Glauber dynamics of the Ising ferromagnet in a field on the rectangular lattice

Every site of the rectangular lattice (each site has 2 horizontal bonds and 2 vertical bonds) has a spin + or −. A configuration's weight has a factor 2 per horizontal bond with equal spins, 5/3 per vertical bond with equal spins and 2 per +. At rate 1 each site is redrawn given the rest. Bound the generator's least nonzero decay rate Δ, for all large periodic systems whose sides are multiples of 6 cells.

All bounds and ranges are rounded outwards (lower limits down, upper ones up). The percentage width comes from the printed bounds.

Dobrushin's bound. A one-site difference between two coupled copies heals at rate 1. It spreads to a neighbour no faster than its influence, the total variation by which it changes that neighbour's law. So Δ ≥ 1 − Σ influence. Throughout, outside neighbours are treated as independent, even if shared or adjacent, which only adds cases. A site's law, as one neighbour (the partner) changes, with one row for each value of its odds:
other neighbours | odds +:− without the partner | P(+) if the partner is +, − | influence (decimals rounded up)
horizontal bond:
horizontal +, vertical ++ | 100:9 | 200/209, 50/59 | 0.1095
horizontal +, vertical +− | 4:1 | 8/9, 2/3 | 2/9
horizontal +, vertical −− | 36:25 | 72/97, 18/43 | 1350/4171
horizontal −, vertical ++ | 25:9 | 50/59, 25/43 | 675/2537
horizontal −, vertical +− | 1:1 | 2/3, 1/3 | 1/3
horizontal −, vertical −− | 9:25 | 18/43, 9/59 | 675/2537
vertical bond:
horizontal ++, vertical + | 40:3 | 200/209, 8/9 | 128/1881
horizontal ++, vertical − | 24:5 | 8/9, 72/97 | 128/873
horizontal +−, vertical + | 10:3 | 50/59, 2/3 | 32/177
horizontal +−, vertical − | 6:5 | 2/3, 18/43 | 32/129
horizontal −−, vertical + | 5:6 | 25/43, 1/3 | 32/129
horizontal −−, vertical − | 3:10 | 1/3, 9/59 | 32/177
Here 1 − (2·1/3 + 2·32/129) is −7/43, so it fails.

Pairs. Minus the generator is a sum H of projectors hₓ = 1 − (conditional average over site x), which commute unless adjacent, so H² ≥ H + Σ{h,h′} over bonds. Also {h,h′} ≥ −c(h + h′), with c the two sites' maximal correlation given the rest. The largest distinct values:
bond | their odds without each other | joint weights | c²
horizontal | 1:1, 1:1 | [[2,1], [1,2]] | 3²/(3·3·3·3) = 1/9
vertical | 6:5, 6:5 | [[36,18], [18,25]] | 576²/(54·43·54·43) = 1024/16641
So the largest c on each bond equals the largest influence, and this gains nothing on Dobrushin.

The coefficient of h may depend on the other sites, which h leaves alone. An exact check shows {h,h′} + ah + a′h′ ≥ 0 with these a, listed by the site's odds without its partner, for partner +, −:
vertical bond: 40:3 → 0.202, 0.016; 24:5 → 0.196, 0.079; 10:3 → 0.261, 0.097; 6:5 → 0.33, 0.167; 5:6 → 0.347, 0.174; 3:10 → 0.293, 0.153
horizontal bond: 100:9 → 0.28, 0.038; 4:1 → 0.376, 0.107; 36:25 → 0.404, 0.235; 25:9 → 0.405, 0.136; 9:25 → 0.397, 0.329; 1:1 → 0.431, 0.249
Over its bonds, a site's a add up, for example, to 0.016 + 0.196 + 2·0.376 = 0.964 amid horizontal ++, vertical +−; 2·0.261 + 0.038 + 0.405 = 0.965 amid horizontal +−, vertical ++; 0.097 + 0.33 + 0.107 + 0.431 = 0.965 amid horizontal +−, vertical +−; 2·0.079 + 2·0.404 = 0.966 amid horizontal ++, vertical −−; 2·0.167 + 0.235 + 0.397 = 0.966 amid horizontal +−, vertical −−; 2·0.347 + 2·0.136 = 0.966 amid horizontal −−, vertical ++; 0.174 + 0.293 + 2·0.249 = 0.965 amid horizontal −−, vertical +−. The largest possible sum is 0.966, so Δ ≥ 0.034.

Clusters. A semidefinite program shares the products in H² among the bonds and the connected sets of k sites, so that each set's Σb{h,h′} + Σah is ≥ 0 for every boundary. Then Δ ≥ 1 − Σa, summed over the sets that contain a site.
k | shapes | boundary cases | Δ ≥ (each a constant) | Δ ≥ (each a depends on the neighbours) | unknowns in the latter | seconds
2 | 2 | 42 | fails (≈ −0.16) | 0.0369 | 24 | 0.03
3 | 3 | 312 | fails (≈ −0.088) | 0.0933 | 113 | 0.6
4 | 9 | 2428 | fails (≈ −0.040) | 0.151 | 359 | 29
Without the positive products of non-neighbours, k = 4 gives 0.0789.

Upper bound. Δ ≤ ⟨H²⟩/⟨H⟩ for any test function. Take Σεₓuₓ, with u = 1, −1 on +, − and ε of one sign. With dₓ = hₓuₓ, the ratio is 1 + 2Σ_bonds Re(ε*ε′)⟨dd′⟩/Σ_sites |ε|²⟨d²⟩. Each average lies between its extremes over all boundary conditions of a surrounding patch:
patch | ⟨d²⟩ | ⟨dd′⟩ horizontal | ⟨dd′⟩ vertical | Δ ≤
8 sites (0.02 s) | 0.233 to 0.705 | −0.203 to −0.031 | −0.145 to −0.02 | 0.856
10 sites (0.02 s) | 0.24 to 0.643 | −0.18 to −0.032 | −0.13 to −0.02 | 0.839
14 sites (0.04 s) | 0.246 to 0.566 | −0.137 to −0.033 | −0.098 to −0.0222 | 0.805
20 sites (0.7 s) | 0.25 to 0.416 | −0.0959 to −0.0353 | −0.0683 to −0.0232 | 0.719
Per cell, the last is 1 + (−2·0.0353 − 2·0.0232)/(0.416). So 0.151 ≤ Δ ≤ 0.719, a width of 79% of the upper bound.